Is there a complete gap above band 2 of a rhombohedral lattice with space group R3c?

An atom in the infinite continuum has H = −∇² + V with

V = 1.5 [sin(x − 2z) − sin(y + 2z) − sin(x − y + 2z)] − 1.5 [sin(2x − y) − sin(x − 2y) − sin(x + y)] sin 3z.

The coordinates are the phases bᵢ·r of the conventional cell's reciprocal basis, so ∇² = ∂x² + ∂x∂y + ∂y² + 0.25∂z², with energies in units of ħ²b₁²/2m. Reciprocal vectors G = (h, j, l) have integer entries with j + l − h divisible by 3, and |G|² = h² + hj + j² + 0.25l². Bound Δ = min E₃(k) − max E₂(k), over the whole Brillouin zone of the primitive cell. Γ is the point k = 0.

Bounds are rounded outwards (lower ones down, upper ones up), and squared distances are rounded up. Percentages and bounds on Δ come from the printed numbers, unless marked “before rounding” or “by slope”.

Term by term V ≥ −(1.5×3 + 1.5×3) = −9, and subdividing the cell proves V ≥ v = −4.51. Treated as separate oscillators (uncertified), the wells give Δ ≈ 1.7.

well at (in units of π) | per primitive cell | V | curvatures κ | quanta √(2κ) | lowest level
(0, 0, 1/4) | 2 | −4.50 | 2.25, 2.25, 4.50 | 2.12, 2.12, 3.00 | −0.88
(0.55, 0.52, 0.18) | 6 | −4.38 | 2.37, 7.24, 9.78 | 2.18, 3.81, 4.42 | 0.83

Symmetry and time reversal leave 1/12 of the zone, a polyhedron with corners (5/12, 5/12, 0), (0, 0, 3/2), (0, 0, −3/2), (3/4, 0, −1/2), (1/4, 0, 3/2), (1/4, 0, −3/2), (2/3, 1/6, −1/2), (1/6, 1/6, 3/2) and (1/6, 1/6, −3/2), where |k|² ≤ 31/48. Plane waves up to a cutoff give upper bounds. On the rest H(k) ≥ d(G) = (|G| − |k|max)² − 4.51. If every d exceeds −0.1, subtracting Σ V|G⟩⟨G|V/(d + 0.1) over them (Schur) gives a lower matrix, whose levels below −0.1 are lower bounds at every k. Where a coarse search puts the edges, the two matrices give:

G² up to | waves | least d | E₂ at Γ | E₃ at (0, 1/2, 1)
4.25 | 27 | (√5 − 0.804)² − 4.51 ≈ −2.5 | ≤ −0.931, no lower bound | ≤ 0.163, no lower bound
7.25 | 69 | (√8 − 0.804)² − 4.51 ≈ −0.4 | ≤ −1.174, no lower bound | ≤ −0.272, no lower bound
12 | 143 | (√13.25 − 0.804)² − 4.51 ≈ 3.5 | [−1.241, −1.218] | [−0.466, −0.401]
19.25 | 281 | (√20 − 0.804)² − 4.51 ≈ 8.9 | [−1.2255, −1.2240] | [−0.4267, −0.4225]
26 | 439 | (√27 − 0.804)² − 4.51 ≈ 14.8 | [−1.224762, −1.224694] | [−0.42515, −0.42483]

With 439 waves, the symmetry points and corners show that Δ ≤ −0.424 + 1.225 = 0.801:

k | levels for V = 0 | lower bands, roughly | E₂ | E₃
Γ | 0, 5/4 (×6) | −1.54 | [−1.225, −1.224] | [−0.349, −0.347]
(1/2, 0, 1/2) | 5/16 (×2), 21/16 (×4) | −1.40 | [−1.405, −1.404] | [−0.172, −0.171]
(0, 1/2, 1) | 1/2 (×2), 3/4 (×2) | −1.44 | [−1.331, −1.329] | [−0.426, −0.424]
(0, 0, 3/2) | 9/16 (×2), 17/16 (×6) | −1.38 | [−1.381, −1.380] | [−0.196, −0.195]
(5/12, 5/12, 0) | 25/48 (×3) | −1.42 | [−1.350, −1.349] | [−0.388, −0.387]
(3/4, 0, −1/2) | 5/8 (×3) | −1.39 | [−1.375, −1.374] | [−0.332, −0.331]
(2/3, 1/6, −1/2) | 31/48 (×4) | −1.38 | [−1.383, −1.382] | [−0.336, −0.335]

In between, use that H(k) − |k|² is affine in k. Cut the domain into seven cells and freeze the two lowest states of each centre. Their top Ritz value is at least E₂ and convex in k, so the corners prove E₂ ≤ −0.202:

corners (worst 6 cells) | top Ritz value there
(5/12, 5/12, 0), (0, 0, 3/2), (0, 0, −3/2), (1/4, 0, −3/2) | −1.140, −0.202, −0.874, −0.986
(5/12, 5/12, 0), (0, 0, 3/2), (3/4, 0, −1/2), (1/4, 0, −3/2) | −1.237, −0.406, −1.188, −0.724
(5/12, 5/12, 0), (0, 0, −3/2), (1/4, 0, −3/2), (1/6, 1/6, −3/2) | −0.822, −1.204, −1.297, −1.340
(5/12, 5/12, 0), (0, 0, 3/2), (1/4, 0, 3/2), (1/6, 1/6, 3/2) | −0.845, −1.189, −1.329, −1.338
(5/12, 5/12, 0), (0, 0, 3/2), (3/4, 0, −1/2), (1/4, 0, 3/2) | −1.171, −0.872, −0.947, −1.122
(5/12, 5/12, 0), (3/4, 0, −1/2), (2/3, 1/6, −1/2), (1/6, 1/6, −3/2) | −1.208, −1.295, −1.352, −0.983

For E₃, cut the domain afresh, and in each cell add to the lower matrix a large multiple of the projector on the centre's two lowest states. That has rank two, so the least eigenvalue μ is still at most E₃. For any point c, μ − |k − c|² is concave in k, so its least value at the corners bounds the whole cell. With rounded entries this gives E₃ ≥ −1.084:

corners (worst 6 cells) | μ there | c | squared distance to c | least difference
(5/12, 5/12, 0), (0, 0, 3/2), (3/4, 0, −1/2), (1/4, 0, −3/2) | −0.472, −0.595, −0.485, −0.404 | (0.11, 0, 0.12) | 0.400, 0.489, 0.506, 0.676 | −1.084
(5/12, 5/12, 0), (0, 0, 3/2), (0, 0, −3/2), (1/4, 0, −3/2) | −0.525, −0.475, −0.341, −0.373 | (0.12, 0, 0.07) | 0.387, 0.526, 0.631, 0.634 | −1.007
(5/12, 5/12, 0), (0, 0, 3/2), (3/4, 0, −1/2), (1/4, 0, 3/2) | −0.472, −0.508, −0.551, −0.433 | (0.39, 0, 0.47) | 0.241, 0.418, 0.365, 0.285 | −0.926
(5/12, 5/12, 0), (0, 0, 3/2), (1/4, 0, 3/2), (1/6, 1/6, 3/2) | −0.485, −0.325, −0.347, −0.347 | (0.24, 0.24, 0.64) | 0.197, 0.358, 0.241, 0.202 | −0.683
(5/12, 5/12, 0), (0, 0, −3/2), (1/4, 0, −3/2), (1/6, 1/6, −3/2) | −0.478, −0.307, −0.360, −0.339 | (0.24, 0.24, −0.63) | 0.193, 0.363, 0.245, 0.206 | −0.671
(5/12, 5/12, 0), (3/4, 0, −1/2), (1/4, 0, −3/2), (1/6, 1/6, −3/2) | −0.426, −0.380, −0.383, −0.362 | (0.34, 0.22, −0.71) | 0.186, 0.138, 0.233, 0.199 | −0.616

Conversely, E₂ ≥ −1.224762 at Γ and E₃ ≤ −0.42483 at (0, 1/2, 1), so Δ ≤ 0.799932. The slack is the distance to that, as a share of its size. Now bisect the worst cell repeatedly, each half keeping its parent's bound if that is better. Here the corner values and distances aren't rounded. For comparison, the last column uses only that √(E + 4.51) has slope at most 1 in k, with at least as many cells.

cells | max E₂ ≤ | min E₃ ≥ | Δ ≥ | slack | time | Δ ≥, by slope
7 + 7 | −0.202 | −1.081 | −0.879 | 210% | 3.6 s | −6.502
40 + 40 | −1.109 | −0.539 | 0.570 | 29% | 33 s | −2.258
200 + 200 | −1.2200 | −0.4262 | 0.7938 | 0.77% | 160 s | −0.704
800 + 200 | −1.2246 | −0.4262 | 0.7984 | 0.19% | 240 s | −0.005

So 0.7984 ≤ Δ ≤ 0.799932, and the gap is complete. Before rounding, the cutoff's uncertainty in the two levels behind the upper bound makes up 27% of this interval. Discarding the cells whose bounds rule them out puts the maximum within 0.2 of Γ, up to symmetry. The oscillator estimate is about 2.1 times the gap.

The same proof at other depths gives:

V scaled by | max E₂ | min E₃ | Δ
0.25 | [0.769, 0.771] | [0.570, 0.576] | [−0.201, −0.193]
0.5 | [0.164, 0.165] | [0.411, 0.413] | [0.246, 0.249]
0.75 | [−0.509, −0.506] | [0.040, 0.041] | [0.546, 0.550]
1 | [−1.224762, −1.2246] | [−0.4262, −0.42483] | [0.7984, 0.799932]

The gap opens between 0.25 and 0.5 times this depth.